A one-dimensional complex ABC with contact forces

The real line holds one particle A of mass 1 and charge −1, one particle B of mass 1 and charge 1 and one particle C of mass 3 and charge 1. H = Σpᵢ²/2mᵢ + Σgᵢⱼδ(xᵢ − xⱼ) over three pairs (ħ = 1), with the charges' products g(AB) = −1, g(AC) = −1 and g(BC) = 1. Is ABC stable, and where is the bottom E of its spectrum?

Decimal bounds, including those on the margin of stability, are rounded outwards (lower ones down, upper ones up). Percentages come from the printed bounds.

A pair of reduced mass μ has the cusp exp(−κ|x|), with κ = −μg: κ(AB) = 1 × 1/2 = 1/2, κ(AC) = 1 × 3/4 = 3/4 and κ(BC) = −1 × 3/4 = −3/4. So AB is bound at −½ × 1/2 × 1 = −1/4 and AC is bound at −½ × 3/4 × 1 = −3/8.

Hall–Post: the internal kinetic energy is the sum of the pairs' relative ones with weights (mᵢ + mⱼ)/5, and each weight divides that pair's energy. Dropping the BC repulsion leaves E ≥ −(1/4)/(2/5) − (3/8)/(4/5) = −35/32 ≥ −1.0938.

Barta: E is at least the least Hψ/ψ of any positive ψ. The product ψ of the three cusps cancels every δ, and decays in each gap at the rate a = Σκ of the pairs spanning it. With vᵢ = −∂ᵢ ln ψ/mᵢ, the three orderings up to reflection have
ordering | a | v | Hψ/ψ = −Σ½mv²
ABC | 5/4, 0 | −5/4, 5/4, 0 | −25/32 − 25/32 = −25/16
ACB | 5/4, −1/4 | −5/4, 1/2, −1/4 | −25/32 − 3/8 − 1/32 = −19/16
BAC | −1/4, 0 | 1/4, −1/4, 0 | −1/32 − 1/32 = −1/16
The least value, in ABC, proves E ≥ −25/16 = −1.5625. The rate between B and AC is −1/4, so ψ is not normalizable and is no trial state.

The v need not be a gradient. Squaring ∂ᵢ + mᵢvᵢ proves E ≥ −max Σ½mv² whenever the separation speeds of two neighbours, before and after their exchange, add up to at least −2g: 2 for AB, 2 for AC and −2 for BC. The optimum rounds to this, with v reversed and negated in mirror images.
ordering | v | Σ½mv²
ABC | −0.77, 0.78, 0 | 0.60065
ACB | −0.95, 0.32, 0 | 0.60485
BAC | −0.8, −0.35, 0.38 | 0.59785
In ACB, for instance, AC has 1.27 + 0.73 = 2 with CAB and CB has −0.32 − 0.78 = −1.1 with ABC. Hence E ≥ −0.60485.

For an upper bound, let the rate in a gap depend freely on the two groups that it separates: a = 1 for A–BC, 0.21 for B–AC and 0.62 for C–AB.
ordering | probability | v | Σ½mv² | contacts Σga
ABC | 0.1148 | −1, 0.38, 31/150 | 0.6363 | −1 + 0.62 = −0.38
ACB | 0.3388 | −1, 79/300, 0.21 | 0.6261 | −1 + 0.21 = −0.79
BAC | 0.5464 | −0.21, −0.41, 31/150 | 0.1702 | −0.21 − 0.62 = −0.83
The unrounded entries give E ≤ −0.3866, and sums of 3, 8 and 24 such functions give −0.4136, −0.4327 and −0.4353 (0.61 s).

Against E ≤ −0.4353, relative gaps are 151% for Hall–Post, 259% for Barta and 38% for the unrounded v, whose bound is −0.6014 (7 ms). Dropping the BC repulsion lowers that to −0.696. Uncertified, the optimum's multipliers (and the trial state) give probability 0.308 (0.481) to BAC, 0.374 (0.356) to ACB and 0.318 (0.163) to ABC, while ⟨δ⟩ is 0.49 (0.32) for AB, 0.71 (0.66) for AC and under 0.01 (0.11) for BC.

Thresholds are −3/8 for B + AC, −1/4 for C + AB and 0 for A + BC. So ABC is stable, by at least 0.0603 and at most 0.2264, against B + AC.